Ground-state bootstrap of two coupled Kerr oscillators with one-photon driving

Bosonic modes a and b have, with no cut-off on the number of quanta,
  H = a†²a² − (a† + a) + b†²b² − (b† + b) + (a†²b + b†a²).
Bound its lowest eigenvalue E₀ on both sides.

Bounds, including derived ones, are rounded outwards (lower ones down, upper ones up). Widths and growth factors come from the printed numbers.

Means are taken in a ground state, averaged over complex conjugation, so they are real. The equations of motion are
  [a, H] = 2a†a² + 2a†b − 1
  [b, H] = 2b†b² + a² − 1
Stationarity, ⟨[O, H]⟩ = 0, gives
  O = a: 2⟨a†a²⟩ + 2⟨b†a⟩ − 1 = 0
  O = b: 2⟨b†b²⟩ + ⟨a²⟩ − 1 = 0
  O = a²: 4⟨a†a³⟩ + 4⟨a†ab⟩ + 2⟨a²⟩ − 2⟨a⟩ + 2⟨b⟩ = 0
  O = a†b: −2⟨a†b†a²⟩ + 2⟨b†²ab⟩ + ⟨a†a²⟩ − 2⟨b†ab⟩ − ⟨a⟩ + ⟨b⟩ = 0
  O = ab: 2⟨a†a²b⟩ + 2⟨b†ab²⟩ + ⟨a³⟩ + 2⟨b†²a⟩ − ⟨a⟩ − ⟨b⟩ = 0
No operator lowers the ground energy, so ⟨O†[H, O]⟩ ≥ 0:
  O = a: −2⟨a†²a²⟩ − 2⟨b†a²⟩ + ⟨a⟩ ≥ 0
  O = a†: 2⟨a†²a²⟩ + 2⟨b†a²⟩ + 4⟨a†a⟩ − ⟨a⟩ ≥ 0
  O = b: −2⟨b†²b²⟩ − ⟨b†a²⟩ + ⟨b⟩ ≥ 0
  O = b†: 2⟨b†²b²⟩ + ⟨b†a²⟩ + 4⟨b†b⟩ − ⟨b⟩ ≥ 0
  O = a†a: −4⟨b†a²⟩ + ⟨a⟩ ≥ 0
  O = a†b: 2⟨a†²b†a²b⟩ − 2⟨a†b†²ab²⟩ − ⟨a†b†a³⟩ + 2⟨b†²a²b⟩ + 4⟨a†b†ab⟩ − 2⟨b†²b²⟩ − ⟨b†a²⟩ + ⟨a†ab⟩ − ⟨b†ab⟩ + ⟨b⟩ ≥ 0

For a short certificate, H equals −3.65 + v†Gv, where the positive pivots of G's Gaussian elimination show that it is a sum of squares:
  v = (a², b†b, a†a, b, a, b†, a†, 1), G = [0.895, 0, 0, 1, −0.239, 0, 0, −0.133; 0, 1, 0, 0.286, 0.125, −0.286, −0.125, −1.29; 0, 0, 0.105, 0.029, 0.1705, −0.029, 0.0685, −0.324; 1, 0.286, 0.029, 1.452, −0.034, 0, 0.03, −1.02; −0.239, 0.125, 0.1705, −0.034, 0.4658, −0.03, 0.133, −0.926; 0, −0.286, −0.029, 0, −0.03, 0.128, 0.034, 0.306; 0, −0.125, 0.0685, 0.03, 0.133, 0.034, 0.0772, −0.1425; −0.133, −1.29, −0.324, −1.02, −0.926, 0.306, −0.1425, 3.4448], pivots ≈ 0.90, 1.0, 0.11, 0.24, 0.017, 0.0050, 0.0034, 0.036
So E₀ ≥ −3.65.

By themselves, squares O†O with O above degree 2 add nothing, since their leading terms can't cancel. They count in the rows that impose both ⟨O†O⟩ ≥ 0 and ⟨O†[H, O]⟩ ≥ 0. The table has the least and greatest ⟨H⟩ that the constraints allow, for all O up to a degree, from exactly checked semidefinite duals. The width between them is relative to 0.626, the best upper bound's gain over the best coherent state, whose energy is about −2.488.

constraints | free moments | lower | upper | width | seconds
squares only | 37 | −3.248 | none | — | 0.06
both, degree 2 | 55 | −3.247 | −2.030 | 1.9 | 0.2
both, degree 3 | 126 | −3.1167 | −2.937 | 0.29 | 2
both, degree 4 | 236 | −3.114097476 | −3.1140959 | 2.5×10⁻⁶ | 34

A trial state with 30 oscillator states a mode gives E₀ ≤ −3.114097473. With constraints left out at degree 3, each bound's distance from the opposite end of the best interval, [−3.114097476, −3.114097473], grows by the factor in brackets:

restriction | lower | upper
O above degree 2 only annihilates | −3.216 (×39) | −2.597 (×2.9)
O above degree 2 has at most one creation operator | −3.136 (×8.4) | −2.817 (×1.7)
no O above degree 2 mixes modes | −3.154 (×15) | −2.722 (×2.2)
⟨O†[H, O]⟩ ≥ 0 only to degree 2, stationarity kept | −3.1209 (×2.6) | −2.844 (×1.5)
⟨O†O⟩ only to degree 2 | −3.217 (×40) | −2.634 (×2.7)

With ⟨H⟩ at most the trial state's energy, the constraints bound other means, beside uncertified values.

mean of | certified at degree 3 | an optimum with squares only
a†a | [1.150, 1.166] | 1.27
b†b | [1.172, 1.183] | 1.25
a†²a² | [1.013, 1.039] | 1.27
a† + a | [1.129, 1.141] | 1.19
a†² + a² | [−1.174, −1.148] | −1.25
a†b + b†a | [0.243, 0.268] | 0.23
a†b† + ab | [1.665, 1.680] | 1.73
a†b†ab | [1.285, 1.308] | 1.59

The best coherent state, rounded to a = 0.5 + 0.9i and b = 0.9 − 0.5i, gives E₀ ≤ −2.460. The ratio ⟨a†²a²⟩/⟨a†a⟩² is in [0.745, 0.786], so the number distribution is narrower than Poisson's. The variance of a + a† is in [0.824, 0.910], below the vacuum's 1. The covariance of a†a and b†b is negative, in [−0.095, −0.039].